Resonant atoms and molecules on the body-centred cubic lattice at filling 2

Each site of the infinite body-centred cubic lattice holds any number of atoms a and molecules b, with n = n_a + 2n_b. A site has 8 neighbours.
H = −Σ_⟨ij⟩ K_ij + Σ u_i, with K_ij = a_i†a_j + ½b_i†b_j + h.c. and u = 6n(n − 1) + 6n_b − 3(b†a² + h.c.).
Bound e, the lowest energy per site at mean density ⟨n⟩ = 2.

Bounds and percentage ranges are rounded outwards (lower ends down, upper ends up). Gaps and other percentages come from the printed numbers.

Anderson's bound writes H as a sum of overlapping cluster Hamiltonians h, each at least its lowest level. A chemical potential handles the density: replacing u by v = u − 7.4n shifts e by −14.8. Each h conserves N = Σ n, so small N can be diagonalized (levels at or near the minimum are rounded down, to certified floors). For the tail of large N, h is bounded by a sum of one-site floors, since ±K_ij ≤ n_i + n_j, and b†a² + h.c. ≤ 4n_b + ¼n_a(n_a − 1) gives u ≥ −(33/4)n + (21/4)n².
A bond has h = −K₁₂ + (1/8)(v₁ + v₂). For N = 0…7 the lowest levels are 0, −1.925, −3.265, −3.9348, −3.9342, −3.244, −1.86, 0.226. For whole n the floor is 0.65625n² − 2.95625n ≥ 2n − 9.325 on each end, so h ≥ 2N − 18.65, which is at least −2.65 from N = 8 on. So e ≥ 14.8 + 4 × (−3.9348) ≥ −0.940.

Trial states bound e from above. The best Gutzwiller product of one-site states that was found has probabilities P(0), P(1), … ≈ 0.024, 0.251, 0.466, 0.220, 0.036, 0.003, <0.001, … with |⟨a⟩| = 1.28 and |⟨b⟩| = 0.15. From its unrounded amplitudes, on-site energy 14.644 and hopping −13.212 give e ≤ 1.432. Products of clusters of 2 sites, holding 1/8 of the bonds, give 1.418. Those of 3 sites, holding 1/6 of the bonds, give 1.413.

In the table, a cluster's bonds first have equal weights within a class, each with its share of its ends. Then each u, n and bond gets its own weight. The chemical potential is optimized for every entry. Sectors up to the listed N are certified one by one, on symmetric states, which hold the lowest level by Perron–Frobenius. Gaps from the reweighted bounds to 1.413 are relative to T = 13.2, the size of the hopping energy in the cluster product.
clusters | sites | N ≤ | states in the largest sector | e ≥ (equal) | e ≥ (reweighted) | gap | seconds
bonds | 2 | 18 | 195 | −0.937 | −0.937 | 18% | 0.1
pairs of adjacent bonds | 3 | 13 | 844 | −0.105 | −0.074 | 11% | 0.4
4-rings | 4, 4 | 16 | 3936 | 0.263 | 0.263 | 8.7% | 1

For the 4-rings, leaving the weights of n, of u or of the bonds unoptimized gives 0.263, 0.263 or 0.263. With all weights free, also making equivalent sites agree on every P(n) up to n = 5 adds nothing visible. Thus 0.263 ≤ e ≤ 1.413, and the Gutzwiller bound is too high by 0.14% to 8.9% of T.

With the hopping scaled by s, using reweighted 4-rings:
s | e ≥ | Gutzwiller e ≤
1/4 | 9.029 | 9.607
1/2 | 6.679 | 7.498
3/4 | 3.616 | 4.627
5/4 | −3.249 | −1.950
3/2 | −6.863 | −5.456
2 | −14.285 | −12.705
As e is concave in s, the true hopping energy at s = 1 is at least (−14.285 − 1.413)/1 = −15.698 and at most (1.413 − 6.679)/0.5 = −10.532.